Which occupied and virtual blocks of T1 and T2 matter: 7 electrons in 7 orbitals of V(O)H₃⁻

V(O)H₃⁻, tetrahedral at the metal. Bond lengths in Å: V–O 1.64; V–H4 1.68. We keep 7 electrons in 7 localized ROHF/def2-SVP orbitals of the doublet, and freeze the other 28. Filled in the mean field: 1 = σ(V–O), 2 = π(V–O), 3 = σ(V–H4). Half filled: 4 = d(V). Empty: 5 = d′(V), 6 = σ*(V–O), 7 = σ*(V–H4).

H = Σ h_pq E_pq + ½ Σ (pq|rs)(E_pq E_rs − δ_qr E_ps), where E_pq = a_p†a_q + b_p†b_q, and a and b annihilate up and down electrons. Our bounds are for this finite model, defined by these rounded integrals, with h_pq = h_qp, (pq|rs) = (qp|rs) = (rs|pq) and all others zero. Repulsion integrals under 15 were replaced by their mean field. All energies are in millihartree.
h11 = −3436, h22 = −2856, h33 = −2115, h44 = −2588, h55 = −2514, h66 = −2227, h77 = −2040, h13 = −18, h16 = 138, h17 = −10, h23 = 30, h25 = −9, h27 = −51, h35 = 111, h36 = 50, h37 = −177, h57 = −49, h67 = 360
(11|11) = 777, (11|22) = 611, (11|33) = 255, (11|44) = 425, (11|55) = 425, (11|66) = 468, (11|77) = 381, (22|22) = 628, (22|33) = 229, (22|44) = 340, (22|55) = 350, (22|66) = 380, (22|77) = 333, (33|33) = 539, (33|44) = 362, (33|55) = 345, (33|66) = 299, (33|77) = 362, (44|44) = 748, (44|55) = 654, (44|66) = 506, (44|77) = 482, (55|55) = 661, (55|66) = 483, (55|77) = 464, (66|66) = 450, (66|77) = 393, (77|77) = 410
(12|12) = 54, (16|16) = 115, (17|17) = 23, (25|25) = 27, (27|27) = 37, (37|37) = 75, (45|45) = 24, (46|46) = 16, (47|47) = 15, (56|56) = 16, (57|57) = 16, (67|67) = 37
(11|16) = −124, (11|17) = 30, (11|25) = 31, (11|27) = 43, (11|35) = −20, (11|37) = 51, (11|57) = 23, (11|67) = −79, (22|16) = −113, (22|17) = 37, (22|25) = 54, (22|27) = 69, (22|35) = −16, (22|37) = 36, (22|57) = 23, (22|67) = −49, (33|16) = 42, (33|17) = −20, (33|25) = −25, (33|27) = −21, (33|36) = −34, (33|37) = −85, (33|57) = −22, (44|16) = 112, (44|17) = −56, (44|23) = −26, (44|25) = −56, (44|27) = −62, (44|35) = −40, (44|36) = −15, (44|37) = 87, (44|67) = −98, (55|13) = −15, (55|16) = 94, (55|17) = −52, (55|23) = −21, (55|25) = −58, (55|27) = −52, (55|35) = −41, (55|36) = −19, (55|37) = 80, (55|67) = −96, (66|16) = 31, (66|17) = −26, (66|23) = −17, (66|25) = −20, (66|27) = −18, (66|35) = −20, (66|37) = 54, (66|67) = −80, (77|16) = 48, (77|17) = −29, (77|25) = −25, (77|27) = −31, (77|35) = −15, (77|36) = −23, (77|37) = 21, (77|67) = −59
(12|26) = −16, (16|17) = −43, (16|25) = −43, (16|27) = −49, (16|37) = 17, (16|67) = −17, (17|25) = 18, (17|27) = 21, (25|27) = 25, (35|37) = −20, (37|67) = −31

We want the energy E of the lowest doublet to within 0.1, using only some blocks of the three-index conditions. A block takes each factor from one class of the mean field's orbitals: occupied (o), {1,2,3}; singly occupied (s), {4}; virtual (v), {5,6,7}. The variational 2-RDM (two-electron reduced density matrix) lower bound, or bootstrap, is a semidefinite program. Its unknowns are the one- and two-body moments (expectation values), and it minimizes ⟨H⟩ under conditions that the true state meets. The moments that it finds, the minimizer, need not be those of any state. They can be taken real, and averaged over spin rotations and the changes of orbitals' signs that leave H unchanged. For an open shell, averaging over rotations makes the program smaller but the bound weaker. We start with the sum rules ⟨N⟩ = 7, ⟨E_pq N⟩ = 7⟨E_pq⟩ and ⟨S²⟩ = ¾, and with ⟨O†O⟩ ≥ 0 for every O that removes two electrons (the P condition), adds two (Q) or moves one (G). At each step we try further conditions, shortlist them, and from that list keep the cheapest that meets the target, or else the cheapest that gains at least three quarters as much as the best. A new block can be a matrix of its own, or share one with other blocks, which adds the entries between them. If it joins the last matrix that we kept, we count only the rise in cost.

For orbital 1, say, α1 = a1†a1, β1 = b1†b1, α1′ = 1 − α1, n1 = E11, m1 = 2 − n1, q1 = n1 − 1, S1 is its spin, and s1 and d1 project on single and double occupation. A configuration lists the number of electrons in each orbital. The upper bound comes from a trial state, here the lowest doublet eigenvector, at −10970.855. Its main configurations, with their weights rounded down, are 2221000 95.3%, 2121100 1.0%, 1121110 0.73%, 2201002 0.53%, 1121011 0.50%, 0221020 0.45%. Numbers are computed in floating point unless they are called proved. Proved bounds are rounded outwards. Unproved energies and gains can be off by 1 in their last digit, as we round them so that they add up. Working uses the printed numbers, an expectation value given without working uses the unrounded moments, and a 0 may be a small number rounded.

Step 1. P, Q and G give −10974.504, which leaves a gap of 3.649. We show a few of the moments, rounded, in units of 10⁻⁴. We mostly pick ones that differ a lot from the trial state's, or that a test below depends on.
moment | meaning | trial state | minimizer
d7 | σ*(V–H4) doubly occupied | 73 | 101
n5 | electrons in d′(V) | 261 | 479
m2n7 | holes in π(V–O) times electrons in σ*(V–H4) | 182 | 274
m3n7 | holes in σ(V–H4) times electrons in σ*(V–H4) | 252 | 363
S1·S4 | spin correlation of σ(V–O) and d(V) | −2 | −126
S4·S7 | spin correlation of d(V) and σ*(V–H4) | 2 | 59
E73² | a pair from σ(V–H4) to σ*(V–H4) | −1458 | −1658
Against the trial state, the minimizer changes the terms of H that move no electrons by +7.13. Among the others, it saves most on moving a pair from σ(V–H4) to σ*(V–H4) (−1.50), then two electrons from σ(V–O) and π(V–O) to σ*(V–O) and σ*(V–H4) (−1.25), then an electron from σ(V–O) to σ*(V–O) (−1.05).

To find the numbered tests, we scan thousands of simple three-index inequalities at the minimizer, and pick a few that it breaks, favouring short ones with a large estimated gain.

Erdahl's T1 condition is ⟨O†O + OO†⟩ ≥ 0 for any sum O of products of three annihilators. The three-body terms cancel.
(1) This tests the amplitude for moving an electron from σ*(V–O) to σ*(V–H4) with the T1 operators u = a2b3a7, v = a2a3b7 and w = a2b3a6, writing (u,v) for ⟨u†v + vu†⟩.
(u,u) = ⟨α2β3α7 + α2′β3′α7′⟩ = ⟨α7 + α2′β3′ − α2′α7 − β3′α7⟩ = 148 + 17 − 88 − 86 = −9, which is already impossible
(v,v) = ⟨α2α3β7 + α2′α3′β7′⟩ = ⟨β7 + α2′α3′ − α2′β7 − α3′β7⟩ = 148 + 25 − 49 − 86 = 38
(w,w) = ⟨α2β3α6 + α2′β3′α6′⟩ = ⟨α6 + α2′β3′ − α2′α6 − β3′α6⟩ = 159 + 17 − 58 − 35 = 83
(u,v) = ⟨−a3†b7†b3a7⟩ = −9
(u,w) = ⟨a7†a6 − a7†a6α2′ − a7†a6β3′⟩ = −46 − (−8) − 10 = −48
(v,w) = ⟨−a3†b7†b3a6⟩ = 5
For O = 3u + v + w, (O,O) = 9(−9) + 38 + 83 + 6(−9) + 6(−48) + 2(5) = −292, which is impossible. The trial state gives 85.

T2 is like T1, but for products of a creator followed by two annihilators.
(2) This tests the spins and occupations of d(V) and σ*(V–H4) with the T2 operators u = b7†b4a7, v = α7a4 and w = β7a4.
(u,u) = ⟨β4α7β7′ + β4′α7′β7⟩ = ⟨β7 + β4α7 − β4β7 − α7β7⟩ = 148 + 43 − 82 − 101 = 8
(v,v) = ⟨α4α7 + α4′α7⟩ = ⟨α7⟩ = 148
(w,w) = ⟨α4β7 + α4′β7⟩ = ⟨β7⟩ = 148
(u,v) = ⟨−a4†b7†b4a7⟩ = 39
(u,w) = ⟨a4†b7†b4a7⟩ = −39
(v,w) = ⟨α7β7⟩ = 101
For O = 2u − v + w, (O,O) = 4(8) + 148 + 148 − 4(39) + 4(−39) − 2(101) = −186, which is impossible. The trial state gives 416.

A condition's cost is its number of Lagrange multipliers: one for an equation or inequality, and r(r + 1)/2 for each spin block with r rows, which makes 3724 for P, Q and G. Its least eigenvalue is that of its matrix at the current minimizer, in the moments' units, with a row for each distinct product of operators. Its gain is the rise in the bound when we add it and solve again.
condition | cost | least eigenvalue | gain
T1 on ooo | 37 | 9534 | 0.000
T1 on oos | 51 | 4739 | 0.000
T1 on oov | 423 | −42 | 1.030
T1 on oss | 6 | −11 | 0.009
T1 on osv | 216 | −57 | 0.422
T1 on ovv | 423 | −27 | 0.231
T1 on ssv | 6 | 12 | 0.000
T1 on svv | 51 | 4711 | 0.000
T1 on vvv | 37 | 9463 | 0.000
T2 on o†oo | 423 | −16 | 0.015
T2 on o†os | 216 | −34 | 0.006
T2 on o†ov | 1863 | −20 | 0.148
T2 on o†ss | 6 | 37 | 0.000
T2 on o†sv | 216 | 4711 | 0.000
T2 on o†vv | 423 | 9459 | 0.000
T2 on s†oo | 51 | 4753 | 0.000
T2 on s†os | 27 | 4829 | 0.000
T2 on s†ov | 216 | −54 | 0.161
T2 on s†ss | 1 | 4955 | 0.000
T2 on s†sv | 27 | 4821 | 0.000
T2 on s†vv | 51 | 4740 | 0.000
T2 on v†oo | 423 | 9504 | 0.000
T2 on v†os | 216 | 4710 | 0.000
T2 on v†ov | 1863 | −37 | 0.756
T2 on v†ss | 6 | 16 | 0.000
T2 on v†sv | 216 | −48 | 0.097
T2 on v†vv | 423 | −19 | 0.035
We keep T1 on oov, and the gap falls to 2.619.

Step 2.
moment | meaning | trial state | minimizer
m3n7 | holes in σ(V–H4) times electrons in σ*(V–H4) | 252 | 333
S1·S4 | spin correlation of σ(V–O) and d(V) | −2 | −121
S2·S4 | spin correlation of π(V–O) and d(V) | −17 | −142
S4·S7 | spin correlation of d(V) and σ*(V–H4) | 2 | 73
E61 | an electron from σ(V–O) to σ*(V–O) | −31 | −76

(3) This tests the spins and occupations of σ(V–H4), d(V) and σ*(V–H4) with the T1 operators u = a3a4b7 and v = a3b4a7.
(u,u) = ⟨α3α4β7 + α3′α4′β7′⟩ = ⟨α3′ − α3′α4 − α3′β7 + α4β7⟩ = 95 − 42 − 79 + 50 = 24
(v,v) = ⟨α3β4α7 + α3′β4′α7′⟩ = ⟨α3′ − α3′β4 − α3′α7 + β4α7⟩ = 95 − 49 − 88 + 50 = 8
(u,v) = ⟨−a4†b7†b4a7⟩ = 49
For O = u − v, (O,O) = 24 + 8 − 2(49) = −66, which is impossible. The trial state gives 89.

(4) This tests the spins and occupations of σ(V–H4), d(V) and σ*(V–H4) with the T2 operators u = a4†a3a7 and v = b4†a3b7.
(u,u) = ⟨α3α4′α7 + α3′α4α7′⟩ = ⟨α7 + α3′α4 − α3′α7 − α4α7⟩ = 156 + 42 − 88 − 99 = 11
(v,v) = ⟨α3β4′β7 + α3′β4β7′⟩ = ⟨β7 + α3′β4 − α3′β7 − β4β7⟩ = 156 + 49 − 79 − 99 = 27
(u,v) = ⟨a4†b7†b4a7⟩ = −49
For O = u + v, (O,O) = 11 + 27 + 2(−49) = −60, which is impossible. The trial state gives 89.

From here on we list a block on its own only if its least eigenvalue is negative, and among the six lowest for single blocks. We try only a few shared matrices: up to five that add a block to the last matrix that we kept and, from step 3, up to two that pair new blocks of the other type, T1 or T2. Where there are more to choose from, we compare their least eigenvalues, and favour low ones. We solve with 31 conditions, and list 11.
condition | cost | least eigenvalue | gain
T1 on oss | 6 | −22 | 0.059
T1 on osv | 216 | −53 | 0.447
T1 on ovv | 423 | −32 | 0.266
T2 on o†os | 216 | −39 | 0.002
T2 on s†ov | 216 | −49 | 0.212
T2 on v†sv | 216 | −49 | 0.148
T1 on oov and ooo in one matrix | 262 | −6.8 | 0.061
T1 on oov and oss in one matrix | 87 | −24 | 0.081
T1 on oov and osv in one matrix | 783 | −53 | 0.447
T1 on oov and ovv in one matrix | 1233 | −35 | 0.857
T1 on oov and vvv in one matrix | 262 | −17 | 0.281
The last addition has raised the gain of T1 on oss from 0.009 to 0.059. We keep T1 on oov and ovv in one matrix, and the gap falls to 1.762.

Step 3.
moment | meaning | trial state | minimizer
m3n7 | holes in σ(V–H4) times electrons in σ*(V–H4) | 252 | 289
S1·S4 | spin correlation of σ(V–O) and d(V) | −2 | −96
S2·S4 | spin correlation of π(V–O) and d(V) | −17 | −127
S4·S7 | spin correlation of d(V) and σ*(V–H4) | 2 | 71
E61 | an electron from σ(V–O) to σ*(V–O) | −31 | −63

(5) This tests the spins and occupations of σ(V–H4), d(V) and σ*(V–H4) with the T1 operators u = a3b4a7, v = a3a4b7 and w = a3a4b5.
(u,u) = ⟨α3β4α7 + α3′β4′α7′⟩ = ⟨α3′ − α3′β4 − α3′α7 + β4α7⟩ = 83 − 43 − 77 + 49 = 12
(v,v) = ⟨α3α4β7 + α3′α4′β7′⟩ = ⟨α3′ − α3′α4 − α3′β7 + α4β7⟩ = 83 − 35 − 68 + 49 = 29
(w,w) = ⟨α3α4β5 + α3′α4′β5′⟩ = ⟨α3′ − α3′α4 − α3′β5 + α4β5⟩ = 83 − 35 − 19 + 49 = 78
(u,v) = ⟨−a4†b7†b4a7⟩ = 47
(u,w) = ⟨−a7†b4†b5a4⟩ = 21
(v,w) = ⟨−b7†b5α3′ + b7†b5α4⟩ = −(−16) + 22 = 38
For O = 7u − 6v + w, (O,O) = 49(12) + 36(29) + 78 − 84(47) + 14(21) − 12(38) = −2400, which is impossible. The trial state gives 3330.

(6) This tests the spins and occupations of σ(V–H4), d(V) and σ*(V–H4) with the T2 operators u = a4†a3a7, v = b4†a3b7 and w = a4†a3a5.
(u,u) = ⟨α3α4′α7 + α3′α4α7′⟩ = ⟨α7 + α3′α4 − α3′α7 − α4α7⟩ = 158 + 35 − 77 − 96 = 20
(v,v) = ⟨α3β4′β7 + α3′β4β7′⟩ = ⟨β7 + α3′β4 − α3′β7 − β4β7⟩ = 158 + 43 − 68 − 96 = 37
(w,w) = ⟨α3α4′α5 + α3′α4α5′⟩ = ⟨α5 + α3′α4 − α3′α5 − α4α5⟩ = 176 + 35 − 22 − 97 = 92
(u,v) = ⟨a4†b7†b4a7⟩ = −47
(u,w) = ⟨a7†a5 − a7†a5α3′ − a7†a5α4⟩ = 66 − (−16) − 43 = 39
(v,w) = ⟨a4†b7†b4a5⟩ = −21
For O = 5u + 4v − w, (O,O) = 25(20) + 16(37) + 92 + 40(−47) − 10(39) − 8(−21) = −918, which is impossible. The trial state gives 1459.

We solve with 32 conditions, and list 12.
condition | cost | least eigenvalue | gain
T1 on osv | 216 | −51 | 0.400
T2 on o†os | 216 | −34 | 0.001
T2 on o†ov | 1863 | −2.7 | 0.016
T2 on s†ov | 216 | −43 | 0.175
T2 on v†sv | 216 | −38 | 0.096
T1 on oov, ovv and ooo in one matrix | 487 | −12 | 0.232
T1 on oov, ovv and oss in one matrix | 168 | −6.4 | 0.011
T1 on oov, ovv and osv in one matrix | 1350 | −51 | 0.400
T1 on oov, ovv and ssv in one matrix | 168 | −6.7 | 0.009
T1 on oov, ovv and vvv in one matrix | 487 | −9.7 | 0.222
T2 on o†os and v†sv in one matrix | 837 | −59 | 0.300
T2 on s†ov and s†vv in one matrix | 456 | −47 | 0.199
We keep T1 on osv, and the gap falls to 1.362.

Step 4.
moment | meaning | trial state | minimizer
q4 | excess electrons in d(V) | 0 | −61
s4 | d(V) singly occupied | 10000 | 9937
S2·S4 | spin correlation of π(V–O) and d(V) | −17 | −73
E61² | a pair from σ(V–O) to σ*(V–O) | −1286 | −1347
E72² | a pair from π(V–O) to σ*(V–H4) | −609 | −737
Against the trial state, the minimizer changes the terms of H that move no electrons by +3.23. Among the others, it saves most on moving a pair from σ(V–O) to σ*(V–O) (−0.70), then a pair from π(V–O) to σ*(V–H4) (−0.48), then two electrons from σ(V–O) and σ(V–H4) to σ*(V–O) and σ*(V–H4) (−0.41).

We solve with 31 conditions, and list 9.
condition | cost | least eigenvalue | gain
T2 on o†ov | 1863 | −2.4 | 0.006
T2 on v†ov | 1863 | −0.23 | 0.000
T1 on osv and oos in one matrix | 240 | −3.3 | 0.012
T1 on osv and oss in one matrix | 60 | 0 | 0.000
T1 on osv and ssv in one matrix | 60 | 0 | 0.000
T1 on osv and svv in one matrix | 240 | −5.9 | 0.022
T1 on osv and vvv in one matrix | 190 | 0 | 0.000
T2 on o†ov and v†oo in one matrix | 3987 | −6.6 | 0.059
T2 on o†ov and v†ov in one matrix | 7371 | −5.1 | 0.050
We keep T2 on o†ov and v†oo in one matrix, and the gap falls to 1.303.

Step 5.
moment | meaning | trial state | minimizer
s4 | d(V) singly occupied | 10000 | 9946
S1·S4 | spin correlation of σ(V–O) and d(V) | −2 | −38
S2·S4 | spin correlation of π(V–O) and d(V) | −17 | −76
E61² | a pair from σ(V–O) to σ*(V–O) | −1286 | −1348
E72² | a pair from π(V–O) to σ*(V–H4) | −609 | −726

We solve with 27 conditions, and list 6.
condition | cost | least eigenvalue | gain
T2 on v†ov | 1863 | −0.59 | 0.000
T2 on o†ov, v†oo and o†oo in one matrix | 2934 | −3.0 | 0.041
T2 on o†ov, v†oo and o†vv in one matrix | 2934 | −3.5 | 0.041
T2 on o†ov, v†oo and s†sv in one matrix | 621 | −3.1 | 0.007
T2 on o†ov, v†oo and v†ov in one matrix | 7209 | −9.5 | 0.168
T2 on o†ov, v†oo and v†vv in one matrix | 2934 | −6.4 | 0.078
We keep T2 on o†ov, v†oo and v†ov in one matrix, and the gap falls to 1.135.

Step 6.
moment | meaning | trial state | minimizer
s4 | d(V) singly occupied | 10000 | 9947
S1·S4 | spin correlation of σ(V–O) and d(V) | −2 | −38
S2·S4 | spin correlation of π(V–O) and d(V) | −17 | −77
E61² | a pair from σ(V–O) to σ*(V–O) | −1286 | −1339
E61E73 | electrons from σ(V–O) to σ*(V–O) and from σ(V–H4) to σ*(V–H4) | −511 | −610

We solve with 28 conditions, and list 7.
condition | cost | least eigenvalue | gain
T2 on o†ov, v†oo, v†ov and o†oo in one matrix | 4635 | −5.3 | 0.125
T2 on o†ov, v†oo, v†ov and o†vv in one matrix | 4635 | −8.9 | 0.149
T2 on o†ov, v†oo, v†ov and s†os in one matrix | 1026 | −1.7 | 0.013
T2 on o†ov, v†oo, v†ov and s†sv in one matrix | 1026 | −4.7 | 0.020
T2 on o†ov, v†oo, v†ov and v†vv in one matrix | 4635 | −6.5 | 0.122
T1 on oss and ssv in one matrix | 21 | 3.6 | 0.000
T1 on ooo and oss in one matrix | 67 | 6.4 | 0.000
We keep T2 on o†ov, v†oo, v†ov and o†vv in one matrix, and the gap falls to 0.986.

Step 7.
moment | meaning | trial state | minimizer
S1·S4 | spin correlation of σ(V–O) and d(V) | −2 | −38
S2·S4 | spin correlation of π(V–O) and d(V) | −17 | −75
S4·S5 | spin correlation of d(V) and d′(V) | 14 | 48
E61² | a pair from σ(V–O) to σ*(V–O) | −1286 | −1332
E51E62 | electrons from σ(V–O) to d′(V) and from π(V–O) to σ*(V–O) | −881 | −917
Against the trial state, the minimizer changes the terms of H that move no electrons by +2.51. Among the others, it saves most on moving a pair from σ(V–O) to σ*(V–O) (−0.53), then two electrons from σ(V–O) and π(V–O) to d′(V) and σ*(V–O) (−0.30), then two electrons from σ(V–O) and σ(V–H4) to σ*(V–O) and σ*(V–H4) (−0.28).

We solve with 27 conditions, and list 7.
condition | cost | least eigenvalue | gain
T2 on o†ov, v†oo, v†ov, o†vv and o†oo in one matrix | 5445 | −4.2 | 0.130
T2 on o†ov, v†oo, v†ov, o†vv and s†os in one matrix | 1215 | −1.7 | 0.026
T2 on o†ov, v†oo, v†ov, o†vv and s†sv in one matrix | 1215 | −2.1 | 0.018
T2 on o†ov, v†oo, v†ov, o†vv and v†ss in one matrix | 492 | −0.48 | 0.002
T2 on o†ov, v†oo, v†ov, o†vv and v†vv in one matrix | 5445 | −4.3 | 0.113
T1 on oss and ssv in one matrix | 21 | 1.6 | 0.000
T1 on ooo and oss in one matrix | 67 | 3.6 | 0.000
We keep T2 on o†ov, v†oo, v†ov, o†vv and o†oo in one matrix, and the gap falls to 0.856.

We stop here, at our limit of seven steps.

T2′ extends T2 by letting each of its two squares add its own single annihilators, on any of the same orbitals, to O.
These seven additions cost 23148, and fall short of the target. Leaving out each matrix in turn would lose 0.106, 0.374 and 0.506. For comparison, P, Q and G would leave 0.922 with all of T1 at a cost of 6958, or 0.195 with all of T2′ at a cost of 74781.

For the member of the multiplet with Sz = S, which S₊ annihilates, instead of the average over rotations, P, Q and G alone would cost 10675 and leave an energy gap of 2.505.

For the conditions that we kept, the Lagrange multipliers write H as a constant plus terms with nonnegative expectation values (a sum-of-squares certificate, too long to print). Rounding them and the trial state, checking in exact arithmetic and rounding the result outwards proves −10971.712 ≤ E ≤ −10970.854.
Evaluating the certificate in the trial state shows where the remaining gap is, rounded so as to add up: 0.022 in P, 0.099 in Q, 0.294 in G, 0.049 in T1 on oov and ovv in one matrix, 0.233 in T1 on osv and 0.159 in T2 on o†ov, v†oo, v†ov, o†vv and o†oo in one matrix.